The third electron miniband of a GaAs/AlGaAs superlattice with six layers in 21.5 nm

At zero in-plane momentum, an electron's envelope u(z) has H = −(d/dz) p (d/dz) + V, with p = (38.1/m) meV nm² for a relative mass m. These model layers repeat without end:

layer | material | d (nm) | V (meV) | m
1 | Al0.4Ga0.6As | 1 | 330 | 0.1
2 | GaAs | 5 | 0 | 0.067
3 | Al0.4Ga0.6As | 2.5 | 330 | 0.1
4 | GaAs | 5 | 0 | 0.067
5 | Al0.4Ga0.6As | 2 | 330 | 0.1
6 | GaAs | 6 | 0 | 0.067

Enclose miniband 3 for all Bloch vectors, in meV.

All bounds are rounded outwards (lower ones down, upper ones up). Widths, gaps and percentages come from the printed bounds.

A free (Neumann) cut lets u jump, so it can only lower the levels. A hard (Dirichlet) one forces u = 0, and can only raise them. Neither leaves any dependence on the Bloch vector. Cutting all six interfaces leaves boxes with levels V + p(jπ/d)², from j = 0 if free and j = 1 if hard. Here p ≈ 381.0, 568.7, 381.0, 568.7, 381.0, 568.7 and pπ²/d² ≈ 3760, 224.5, 601.7, 224.5, 940.1, 155.9. Rounded outwards, the free levels start 0, 0, 0, 155 and the hard ones 156, 225, 225, 624.

Cutting through the middles of layers 1, 3 and 5 leaves three wells.

between layers | lowest free levels ≥ | lowest hard levels ≤
1 and 3 | 56.6, 265.0 | 115.2, 469.6
3 and 5 | 67.8, 271.3 | 101.3, 415.4
5 and 1 | 44.1, 207.6 | 91.2, 370.3

Sorted, these put miniband 3 in [67.8, 115.2] and miniband 4 above 207.6, which proves a gap between them.

Each level is certified by a count. A layer's solution with end values u and w gives ⟨H − E⟩ = a(u² + w²) − 2buw, where q = √(|E − V|/p), a = pq cot qd and b = pq/sin qd (hyperbolic if E < V). Adding these forms gives an exact Schur complement, a cyclic matrix in which neighbouring interfaces couple by −b (the last by +b if u is antiperiodic). So the levels below E number Σ ⌊qd/π⌋, over layers with E > V, plus that matrix's negative pivots (Wittrick–Williams).

By Floquet theory the bottom of miniband 3 is the third periodic level. At E = 93.6, with p and q unrounded in the later columns:

layer | E − V | q | qd | a | b
1 | −236.4 | 0.7877 | 0.788 | 456.72 | 344.28
2 | 93.6 | 0.4057 | 2.029 | −113.66 | 257.18
3 | −236.4 | 0.7877 | 1.969 | 312.04 | 85.43
4 | 93.6 | 0.4057 | 2.029 | −113.66 | 257.18
5 | −236.4 | 0.7877 | 1.575 | 326.96 | 129.76
6 | 93.6 | 0.4057 | 2.434 | −269.86 | 355.03

From the interface before layer 1, the diagonal is 186.86, 343.06, 198.38, 198.38, 213.30, 57.10 and the corner entry −355.03. These rounded entries have pivots 187, −291, 425, 181, −152, 1.3, of the same signs as the exact ones, so the count is 0 + 2 = 2 and the bottom is above 93.6.

The top of miniband 3 is the third antiperiodic level. At E = 103:

layer | E − V | q | qd | a | b
1 | −227 | 0.7719 | 0.772 | 453.82 | 345.64
2 | 103 | 0.4256 | 2.128 | −150.78 | 285.14
3 | −227 | 0.7719 | 1.930 | 306.75 | 87.24
4 | 103 | 0.4256 | 2.128 | −150.78 | 285.14
5 | −227 | 0.7719 | 1.544 | 322.20 | 131.62
6 | 103 | 0.4256 | 2.554 | −362.99 | 436.28

From the interface before layer 1, the diagonal is 90.83, 303.04, 155.97, 155.97, 171.42, −40.79 and the corner entry 436.28. These rounded entries have pivots 90.8, −1012, 236, 124, −486, −2.6, of the same signs as the exact ones, so the count is 0 + 3 = 3 and the top is below 103.

Bisecting on the same count gives the levels for each choice of cut:

cut at | bottom ≥ | top ≤ | excess over the last row's width | time
every interface | 0 | 225 | 2312% | –
every barrier | 67.8 | 115.2 | 408% | 0.4 s
middle of layer 1 only | 85.1 | 108.5 | 151% | 86 ms on average
middle of layer 2 only | 90 | 233 | 1433% | –
middle of layer 3 only | 91.6 | 103.4 | 26% | –
middle of layer 4 only | 85 | 239 | 1551% | –
middle of layer 5 only | 92.2 | 103.0 | 16% | –
middle of layer 6 only | 87 | 240 | 1540% | –
no cut | 93.64 | 102.97 | – | 74 ms

The free cut in layer 1 loses about 8.5 at the bottom. Adding γu² just after it and subtracting γu² just before it changes nothing in the uncut crystal, but makes the bound 90.96 at γ = 470, 93.64 at γ = 930 and 92.13 at γ = 1900 meV nm. These γ are chosen from the uncut crystal's edge state, as about half, once and twice its p(du/dz)/u ≈ 933 there.

With no cut, the bottom is also at most 93.65 and the top at least 102.96, so the width lies in [9.31, 9.33]. Miniband 2 ends in [85.10, 85.11], so the gap below lies in [8.53, 8.55]. Miniband 4 starts in [239.44, 239.45], so the gap above lies in [136.47, 136.49].